Weighted clusters for the spin-1/2 XY model on the anisotropic honeycomb lattice, J = (−0.5, 1), Δ = 0

Spins 1/2 sit on the infinite anisotropic honeycomb lattice. Its 2D cell has two sites (A1, A2), and A2(−1,0) is A2 shifted by (−1,0) cells. Each cell's three bonds form two symmetry classes:
class 1, J₁ = −0.5: A1–A2, A1–A2(−1,0) (making chains)
class 2, J₂ = 1: A1–A2(0,−1) (making dimers)
H = Σ J (SˣᵢSˣⱼ + SʸᵢSʸⱼ + Δ SᶻᵢSᶻⱼ) counts each bond once, with Δ = 0 and ħ = 1. Bound the ground-state energy per site, e.

Bounds are rounded outwards (lower ones down, upper ones up). Unless stated otherwise, gaps and percentages come from the printed numbers.

Let t₁, t₂ be the means of ⟨SˣSˣ + SʸSʸ⟩ over each class and z₁, z₂ those of ⟨SᶻSᶻ⟩ over each class. Then e = −0.5 t₁ + 0.5 t₂. One bond splits by its total Sᶻ, with levels −0.25, 0.25, 0 in class 1; −0.5, 0.5, 0 in class 2. Term by term, e ≥ −0.25 − (1/2) × 0.5 = −0.5000.

Any state bounds e from above. These repeat a unit along the given cell vectors, perhaps with commuting or disjoint gates on top, so that interval arithmetic can evaluate them on the infinite lattice.
optimized unit | repeated by | e ≤
four unentangled spins | (1,0) (1,−2) | −0.25 + 10⁻⁶
four spins with 6 commuting gates exp(−iθSᶻSᶻ), one a bond, in local axes | (1,0) (1,−2) | −0.2885
one 16-site cluster | (3,−2) (1,2) | −0.2892
one 12-site cluster joined by three 4-site gates | (2,−2) (1,2) | −0.2924

For Anderson's cluster bound, spread one cell's total couplings, −1 for t₁, 1 for t₂, 0 for z₁ and 0 for z₂, over the matching terms in a cluster, to make an operator W. Averaged over its symmetry copies, ⟨W⟩ = 2e in the ground state, so e ≥ λ/2 for its lowest eigenvalue λ. The weights can be tuned, and other terms added with weights that cancel over equivalent places, since neither changes that average. These are six of 44 clusters tried with tuned weights, each the best trade-off of bound and simplicity in its size range, except II, picked as a weaker contrast:
I, a class-2 bond with three of its four neighbours: A1, A2(0,−1), A1(0,−1), A1(1,−1), A2(−1,0)
II, a hexagon: A1, A2, A1(1,0), A2(1,−1), A1(1,−1), A2(0,−1)
III, A1 with its three neighbours and three further sites: A1, A2(0,−1), A2, A2(−1,0), A1(0,1), A1(−1,1), A2(−1,1)
IV, A1 with its three neighbours and five further sites: A1, A2(0,−1), A2, A2(−1,0), A1(0,1), A1(−1,1), A2(−1,1), A1(0,−1), A1(1,−1)
V, a hexagon with its six neighbours: A1, A2, A1(1,0), A2(1,−1), A1(1,−1), A2(0,−1), A1(0,1), A2(1,−2), A1(0,−1), A2(1,0), A2(−1,0), A1(2,−1)
VI, a class-2 bond with its four neighbours and eight further sites: A1, A2(0,−1), A2, A1(0,−1), A2(−1,0), A1(1,−1), A1(1,0), A1(−1,0), A2(1,−1), A2(−1,−1), A1(0,1), A1(−1,1), A2(0,−2), A2(1,−2)

The table has certified lower bounds on e, with the number of free weights in brackets. The gap is from a row's best bound to the best trial state's energy, relative to that energy's magnitude, 0.2924.
cluster | sites | bonds by class | equal weights | tuned weights | added pair terms | added four-site terms | gap | seconds
I | 5 | 3+1 | −0.3289 | −0.3278 (4) | −0.3258 (8) | −0.3254 (15) | 11% | 0.2
II | 6 | 4+2 | −0.3416 | none free | none free | none free | 17% | 0.2
III | 7 | 4+3 | −0.3226 | −0.3176 (4) | −0.3145 (10) | −0.3144 (44) | 7.5% | 0.5
IV | 9 | 6+3 | −0.3225 | −0.3117 (6) | −0.3081 (20) | not run | 5.4% | 0.8
V | 12 | 8+4 | −0.3212 | −0.3072 (4) | −0.3043 (14) | not run | 4.1% | 2
VI | 14 | 8+7 | −0.3105 | −0.3042 (6) | −0.3027 (22) | not run | 3.5% | 8
On VI, tuned weights close 35% of the gap from −0.3105 and added pair terms 8.3%. The 5 sites of I beat the 6 of II by 0.0162.

Number the sites of VI from 1 to 14. Each row's terms share its weight evenly.
for | terms | equal weight | mean in a ground state of that W | tuned weight
t₁ | 1–3, 1–5, 2–4, 2–6 | −0.5 | 0.236 | −0.85
t₁ | 3–7, 4–10, 5–8, 6–9 | −0.5 | 0.240 | −0.15
t₂ | 1–2 | 1/7 | −0.331 | 0.7
t₂ | 3–11, 4–13, 5–12, 6–14 | 4/7 | −0.392 | 0.3
t₂ | 7–9, 8–10 | 2/7 | −0.392 | 0
z₁ | 1–3, 1–5, 2–4, 2–6 | 0 | −0.042 | −0.04
z₁ | 3–7, 4–10, 5–8, 6–9 | 0 | −0.047 | 0.04
z₂ | 1–2 | 0 | −0.096 | −0.18
z₂ | 3–11, 4–13, 5–12, 6–14 | 0 | −0.146 | 0.14
z₂ | 7–9, 8–10 | 0 | −0.150 | 0.04
Equal weights let t₂ be −0.392 on 7–9 but −0.331 on the equivalent 1–2. Tuning gives these two terms the weights 0 and 0.70, and both means become −0.376 in a mixture of the tuned W's lowest states. For total Sᶻ = 0, 1, 2, 3, 4, W's lowest levels are −0.6084, −0.6030, −0.5894, −0.5617, −0.5121, and no other sector goes below the least of them. With these rounded weights, interval Cholesky factorization proves W ≥ −0.6084, so e ≥ −0.3042.

That optimum still tells apart operators that the lattice makes equivalent. Added terms equalize the sets (a), (b) and (c) in turn, each the best of up to four tried, using seven of the 16 further free weights.
set | added terms | mean just before its turn | weight
(a) | SˣSˣ + SʸSʸ on 1–4, 1–6, 2–3, 2–5 | −0.207 | 0.04
(a) | SˣSˣ + SʸSʸ on 1–11, 1–12, 2–13, 2–14 | −0.202 | 0.13
(a) | SˣSˣ + SʸSʸ on 3–9, 4–8, 5–10, 6–7 | −0.201 | 0.07
(a) | SˣSˣ + SʸSʸ on 7–11, 8–12, 9–14, 10–13 | −0.223 | −0.24
(b) | SˣSˣ + SʸSʸ on 1–9, 1–10, 2–7, 2–8 | −0.175 | 0.07
(b) | SˣSˣ + SʸSʸ on 3–12, 4–14, 5–11, 6–13 | −0.200 | −0.07
(c) | Sᶻ₁Sᶻ₆, Sᶻ₂Sᶻ₃, Sᶻ₁Sᶻ₄, Sᶻ₂Sᶻ₅ | −0.004 | 0.01
(c) | Sᶻ₁Sᶻ₁₁, Sᶻ₂Sᶻ₁₄, Sᶻ₁Sᶻ₁₂, Sᶻ₂Sᶻ₁₃ | −0.004 | −0.03
(c) | Sᶻ₃Sᶻ₉, Sᶻ₆Sᶻ₇, Sᶻ₄Sᶻ₈, Sᶻ₅Sᶻ₁₀ | −0.004 | −0.09
(c) | Sᶻ₈Sᶻ₁₂, Sᶻ₁₀Sᶻ₁₃, Sᶻ₇Sᶻ₁₁, Sᶻ₉Sᶻ₁₄ | 0.001 | 0.11
The ten earlier weights are now −0.72, −0.28, 0.62, 0.38, 0, 0.09, −0.09, −0.02, −0.01, 0.03. With this rounding, W ≥ −0.6056, so e ≥ −0.3028, a gain of 0.0014. With unrounded weights, the three steps bring 52%, 36% and 12% of the gain. The table's −0.3027 comes from a separate certificate, with all 22 free weights tuned to seven decimals.

The best lower bound is the table's entry for VI with added pair terms, whose certificate isn't printed. So −0.3027 ≤ e ≤ −0.2924, which is 0.0424 to 0.0527 below the unentangled state's −0.25. Quantum Monte Carlo on 968 sites at temperature 1/40 gives an uncertified −0.2950 ± 0.0001, 75% of the way from the lower bound to the upper.
uncertified mean | optimum of cluster VI | best trial state | difference × coefficient in e
t₁ | 0.2276 | 0.2213 | 0.0032
t₂ | −0.3776 | −0.3636 | 0.0070
z₁ | −0.0346 | −0.0321 | 0.0000
z₂ | −0.1334 | −0.1218 | 0.0000
The last column adds up to 0.0102, which differs from cluster VI's gap of 0.0103 owing to rounding.

Retuning cluster V, without added terms, at other values of Δ gives these bounds, beside its uncertified means:
Δ | e ≥ | t₁ | t₂ | z₁ | z₂
−0.6 | −0.2978 | 0.30 | −0.27 | −0.08 | −0.04
−0.4 | −0.2964 | 0.29 | −0.31 | −0.07 | −0.07
−0.2 | −0.2994 | 0.26 | −0.34 | −0.05 | −0.11
0.2 | −0.3196 | 0.19 | −0.42 | −0.02 | −0.17
0.4 | −0.3364 | 0.16 | −0.44 | −0.01 | −0.19
0.8 | −0.3797 | 0.10 | −0.46 | 0.02 | −0.22
Used as a trial state at another Δ, the original ground state has energy e + (−0.5 z₁ + 0.5 z₂)(Δ), which can't be below that row's bound. Since e ≤ −0.2924, Δ = 0.8 gives −0.5 z₁ + 0.5 z₂ ≥ (−0.3797 + 0.2924)/0.8 ≥ −0.110 and Δ = −0.6 gives −0.5 z₁ + 0.5 z₂ ≤ (−0.2978 + 0.2924)/(−0.6) ≤ 0.009.